Checking a proposed bound for the transverse-field Ising model on a strip of three triangles

Each site has a spin ½ with Pauli matrices X, Y, Z, and a string is a product of these. A bound on the lowest eigenvalue E₀ is claimed by adding the numbered lines. Is the proof sound, and is the claim true?
  (a) H = Z₁Z₂ + 3Z₁Z₃ + Z₂Z₃ + 3Z₂Z₄ + Z₃Z₄ + 3Z₃Z₅ + Z₄Z₅ − 5X₁ − 5X₂ − X₃ − 5X₄ − 5X₅
    (1) Z₂Z₃ + 3Z₂Z₄ + Z₃Z₄ ≥ −3, as the strings commute, and their product keeps the three terms from all being negative
    (2) −5X₁ − X₃ + 3Z₁Z₃ ≥ −√35, as these anticommute
    (3) −5X₂ + Z₁Z₂ ≥ −√26, as these anticommute
    (4) −5X₄ + Z₄Z₅ ≥ −√26, as these anticommute
    (5) −5X₅ + 3Z₃Z₅ ≥ −√34, as these anticommute
    Claim: E₀ ≥ −3 − 2√26 − √34 − √35
  (b) H = −Z₁Z₂ − Z₁Z₃ − Z₂Z₃ − Z₂Z₄ − Z₃Z₄ − Z₃Z₅ − Z₄Z₅ − X₁ − X₂ − X₃ − X₄ − X₅
    (1) −Z₁Z₂ − Z₁Z₃ − Z₂Z₃ ≥ −1, as one term is frustrated
    (2) −X₁ ≥ −1
    (3) −X₂ − Z₂Z₄ ≥ −√2, as these anticommute
    (4) −X₃ − Z₃Z₄ ≥ −√2, as these anticommute
    (5) −X₄ − Z₄Z₅ ≥ −√2, as these anticommute
    (6) −X₅ − Z₃Z₅ ≥ −√2, as these anticommute
    Claim: E₀ ≥ −2 − 4√2

Proved bounds are rounded outwards (lower ones down, upper ones up). Percentages come from the rounded numbers as printed.

(a) Line by line:
(1) (Z₂Z₃)(Z₂Z₄) = Z₃Z₄, so when the first two terms are negative the third is positive. The cheapest term to give up leaves −3.
(2) X₁ and X₃ commute, and leave the cross term 2(−5X₁)(−X₃) = 10X₁X₃. The square is 35 + 10X₁X₃, so the minimum is −3√5, not −√35.
(3) (−5X₂ + Z₁Z₂)² = 26, so the minimum is −√26.
(4) (−5X₄ + Z₄Z₅)² = 26, so the minimum is −√26.
(5) (−5X₅ + 3Z₃Z₅)² = 34, so the minimum is −√34.
The left sides add up to H. With line (2) corrected, the argument proves only E₀ ≥ −3 − 3√5 − √26 − √26 − √34 = −3 − 3√5 − 2√26 − √34 ≥ −25.7372, against the claimed −3 − 2√26 − √34 − √35 ≈ −24.9451.

For an upper bound, take these blocks side by side (unnormalized, with Z = 1 on ↑):
  2|↑↑↑⟩ + 3|↑↑↓⟩ + 5|↑↓↑⟩ + 3|↑↓↓⟩ + 3|↓↑↑⟩ + 5|↓↑↓⟩ + 3|↓↓↑⟩ + 2|↓↓↓⟩ on sites 1, 3 and 5, with ⟨X₁⟩ = ⟨X₅⟩ = 42/47, ⟨Z₁⟩ = ⟨Z₃⟩ = ⟨Z₅⟩ = 0, ⟨X₃⟩ = 38/47, ⟨Z₁Z₃⟩ = ⟨Z₃Z₅⟩ = −21/47
  3|↑↑⟩ + 4|↑↓⟩ + 4|↓↑⟩ + 3|↓↓⟩ on sites 2 and 4, with ⟨X₂⟩ = ⟨X₄⟩ = 24/25, ⟨Z₂⟩ = ⟨Z₄⟩ = 0, ⟨Z₂Z₄⟩ = −7/25
A term's mean is the product of its parts' means in the blocks. This gives ⟨H⟩ = 3·(−21/47) + 3·(−7/25) + 3·(−21/47) − 5·(42/47) − 5·(24/25) − 38/47 − 5·(24/25) − 5·(42/47) ≤ −22.8655. That does not contradict the claim.

On any set of mutually anticommuting strings P, Σ⟨P⟩² ≤ 1, because the operator Σ⟨P⟩P has the mean Σ⟨P⟩² and squares to that same number. These inequalities can be added with weights. The weighted sets
  2 × {Z₁Z₂, X₁}
  1 × {Z₁Z₂, X₂}
  8 × {Z₁Z₃, X₁}
  2 × {Z₁Z₃, X₃}
  3 × {Z₂Z₃, X₂}
  6 × {Z₂Z₄, X₂}
  4 × {Z₂Z₄, X₄}
  3 × {Z₃Z₄, X₄}
  10 × {Z₃Z₅, X₅}
  3 × {Z₄Z₅, X₄}
add up to 3⟨Z₁Z₂⟩² + 10⟨Z₁Z₃⟩² + 3⟨Z₂Z₃⟩² + 10⟨Z₂Z₄⟩² + 3⟨Z₃Z₄⟩² + 10⟨Z₃Z₅⟩² + 3⟨Z₄Z₅⟩² + 10⟨X₁⟩² + 10⟨X₂⟩² + 2⟨X₃⟩² + 10⟨X₄⟩² + 10⟨X₅⟩² ≤ 42. By Cauchy–Schwarz, with each squared coupling divided by its coefficient in that sum,
  ⟨H⟩² ≤ 42·(1/3 + 9/10 + 1/3 + 9/10 + 1/3 + 9/10 + 1/3 + 25/10 + 25/10 + 1/2 + 25/10 + 25/10) = 3052/5,
so E₀ ≥ −24.7063. The claim is true, though its proof was not sound.

Hence −24.7063 ≤ E₀ ≤ −22.8655, a gap of 8.1% of the trial energy's depth below the spectrum's mean (at 0). Numerically (uncertified) E₀ ≈ −22.9719, so the lower bound has 94% of the slack.

(b) Line by line:
(1) (−Z₁Z₂)(−Z₁Z₃) = Z₂Z₃, so when the first two terms are negative the third is negative too. The least value is −3, not −1.
(2) (−X₁)² = 1, so the minimum is −1.
(3) (−X₂ − Z₂Z₄)² = 2, so the minimum is −√2.
(4) (−X₃ − Z₃Z₄)² = 2, so the minimum is −√2.
(5) (−X₄ − Z₄Z₅)² = 2, so the minimum is −√2.
(6) (−X₅ − Z₃Z₅)² = 2, so the minimum is −√2.
The left sides add up to H. With line (1) corrected, the argument proves only E₀ ≥ −3 − 1 − √2 − √2 − √2 − √2 = −4 − 4√2 ≥ −9.6569, against the claimed −2 − 4√2 ≈ −7.6569.

For an upper bound, take these blocks side by side:
  4|↑⟩ + |↓⟩ on site 1, with ⟨X₁⟩ = 8/17, ⟨Z₁⟩ = 15/17
  5|↑⟩ + |↓⟩ on site 2, with ⟨X₂⟩ = 5/13, ⟨Z₂⟩ = 12/13
  7|↑⟩ + |↓⟩ on site 3, with ⟨X₃⟩ = 7/25, ⟨Z₃⟩ = 24/25
  5|↑⟩ + |↓⟩ on site 4, with ⟨X₄⟩ = 5/13, ⟨Z₄⟩ = 12/13
  4|↑⟩ + |↓⟩ on site 5, with ⟨X₅⟩ = 8/17, ⟨Z₅⟩ = 15/17
This gives ⟨H⟩ = −(15/17)·(12/13) − (15/17)·(24/25) − (12/13)·(24/25) − (12/13)·(12/13) − (24/25)·(12/13) − (24/25)·(15/17) − (12/13)·(15/17) − 8/17 − 5/13 − 7/25 − 5/13 − 8/17 ≤ −7.9378. That is below the claimed bound, so the claim is false.

Hence −9.6569 ≤ E₀ ≤ −7.9378, a gap of 22% of the trial energy's depth below the spectrum's mean (at 0). Numerically E₀ ≈ −8.0106, so the lower bound has 96% of the slack.